The best order of 9 unequal ions in a quartic well

9 classical particles move on the x axis: 2 of kind A (charge q = 2, trap energy 0.5x⁴), 4 of kind B (charge q = 3, trap energy 0.75x⁴) and 3 of kind C (charge q = 4, trap energy x⁴). A pair at distance r adds qq′/r. Find the order in the ground state, and enclose its energy E₀.

Bounds, including the cost of other orders, are rounded outwards (lower ones down, upper ones up), and the closest rival's energy down and its slack up. Percentages come from the printed bounds.

In a fixed order each pair energy is convex in x′ − x, so it lies above its tangent at trial positions, a constant force qq′/r². The particles then decouple. With G the net force on one from the others, minimizing qx⁴/4 − Gx gives E ≥ E_trial − Σ [qx⁴/4 − Gx + ¾(G⁴/q)^(1/3)] for that whole order. Take ABCBBBCCA at −2.489, −1.946, −1.318, −0.677, −0.081, 0.519, 1.168, 1.865, 2.475. For each later particle, a row gives the distance, the pair energy and the force on that particle.
A₁ | 0.543, 11.04972, 20.3494 | 1.171, 6.83177, 5.8341 | 1.812, 3.31126, 1.8274 | 2.408, 2.49169, 1.0348 | 3.008, 1.99468, 0.6631 | 3.657, 2.18759, 0.5982 | 4.354, 1.83739, 0.422 | 4.964, 0.8058, 0.1623
B₂ | 0.628, 19.10828, 30.4272 | 1.269, 7.0922, 5.5888 | 1.865, 4.82574, 2.5875 | 2.465, 3.65112, 1.4812 | 3.114, 3.85356, 1.2375 | 3.811, 3.14878, 0.8262 | 4.421, 1.35716, 0.307
C₃ | 0.641, 18.72075, 29.2055 | 1.237, 9.70089, 7.8423 | 1.837, 6.53239, 3.556 | 2.486, 6.43604, 2.5889 | 3.183, 5.0267, 1.5792 | 3.793, 2.10915, 0.5561
B₄ | 0.596, 15.10067, 25.3367 | 1.196, 7.52508, 6.2919 | 1.845, 6.50407, 3.5252 | 2.542, 4.72069, 1.8571 | 3.152, 1.90355, 0.6039
B₅ | 0.6, 15, 25 | 1.249, 9.60769, 7.6923 | 1.946, 6.1665, 3.1688 | 2.556, 2.34742, 0.9184
B₆ | 0.649, 18.48998, 28.49 | 1.346, 8.9153, 6.6236 | 1.956, 3.06748, 1.5682
C₇ | 0.697, 22.95552, 32.9348 | 1.307, 6.12089, 4.6832
C₈ | 0.61, 13.11475, 21.4996
particle | G | qx³ | slack
A₁ | −30.8913 | −30.8393 | 3.6×10⁻⁵
B₂ | −22.106 | −22.108 | 6.0×10⁻⁸
C₃ | −9.0667 | −9.1581 | 0.00020
B₄ | −0.9931 | −0.9309 | 0.00046
B₅ | 0.0218 | −0.0016 | 0.0050
B₆ | 0.3104 | 0.4194 | 0.0026
C₇ | 6.5141 | 6.3737 | 0.00060
C₈ | 25.9121 | 25.9476 | 1.5×10⁻⁵
A₉ | 30.2987 | 30.3218 | 7.3×10⁻⁶
The rows' pair energies sum to 30.5099 + 43.03684 + 48.52592 + 35.75406 + 33.12161 + 30.47276 + 29.07641 + 13.11475, and the trap adds 65.89571. The minimum for ABCBBBCCA is therefore in [329.4990, 329.5080].

trial for ABCBBBCCA | lower | upper | gap/E₀
equal spacing 0.6 from −2.5, matched to the equilibrium | 307 | 332 | 7.6%
equilibrium rounded to 0.1 | 317 | 331 | 4.2%
equilibrium rounded to 0.01 | 329.33 | 329.52 | 0.058%
equilibrium rounded to 0.001 | 329.4990 | 329.5080 | 0.0027%

The closest rival, ACBBBBCCA, taken at −2.477, −1.871, −1.244, −0.667, −0.075, 0.523, 1.171, 1.867, 2.476, has the unbalanced forces −0.0618, 0.0693, 0.0142, −0.0316, 0.0268, −0.0575, 0.0973, −0.069, 0.0316, so it can't go below its energy less its slack, 329.5574 − 0.0072 = 329.5502. Certifying all 636 orders (up to reflection) at their equilibria, in interval arithmetic, took 1.8 s. The table has the lowest 14 and the highest two.
rank | order | spacings | E, at least
1 | ABCBBBCCA | 0.54, 0.63, 0.64, 0.60, 0.60, 0.65, 0.70, 0.61 | 329.50788
2 | ACBBBBCCA | 0.61, 0.63, 0.58, 0.59, 0.60, 0.65, 0.70, 0.61 | 329.5573
3 | ABCBBCBCA | 0.54, 0.63, 0.64, 0.60, 0.67, 0.65, 0.63, 0.61 | 329.655
4 | ABCBBCCBA | 0.54, 0.63, 0.64, 0.60, 0.67, 0.71, 0.63, 0.54 | 329.660
5 | ABBCBBCCA | 0.54, 0.57, 0.64, 0.66, 0.60, 0.65, 0.70, 0.61 | 329.698
6 | ACBBBCBCA | 0.61, 0.63, 0.58, 0.60, 0.66, 0.64, 0.63, 0.61 | 329.701
7 | ABCCBBBCA | 0.54, 0.63, 0.71, 0.67, 0.60, 0.58, 0.63, 0.61 | 329.703
8 | ABCBCBCBA | 0.54, 0.63, 0.65, 0.67, 0.67, 0.65, 0.63, 0.54 | 329.722
9 | ABCBCBBCA | 0.54, 0.63, 0.64, 0.67, 0.66, 0.58, 0.63, 0.61 | 329.756
10 | ACBBCBBCA | 0.61, 0.63, 0.58, 0.66, 0.66, 0.58, 0.63, 0.61 | 329.794
11 | ABBCBCBCA | 0.54, 0.57, 0.64, 0.67, 0.67, 0.65, 0.63, 0.61 | 329.855
12 | ABBCBCCBA | 0.54, 0.57, 0.64, 0.67, 0.67, 0.71, 0.63, 0.54 | 329.864
13 | ABBBCBCCA | 0.54, 0.56, 0.57, 0.66, 0.67, 0.65, 0.70, 0.61 | 329.864
14 | ABBBBCCCA | 0.54, 0.56, 0.57, 0.59, 0.67, 0.72, 0.70, 0.61 | 329.881
635 | CAABBCBBC | 0.56, 0.42, 0.49, 0.58, 0.66, 0.64, 0.57, 0.64 | 332.23
636 | CAABCBBBC | 0.56, 0.42, 0.49, 0.65, 0.66, 0.58, 0.57, 0.64 | 332.25
The first equilibrium's energy is at most 329.50789. So 329.50788 ≤ E₀ ≤ 329.50789, and the ground state is ABCBBBCCA. Any inequivalent order costs at least 0.049 more, about 0.015% of E₀.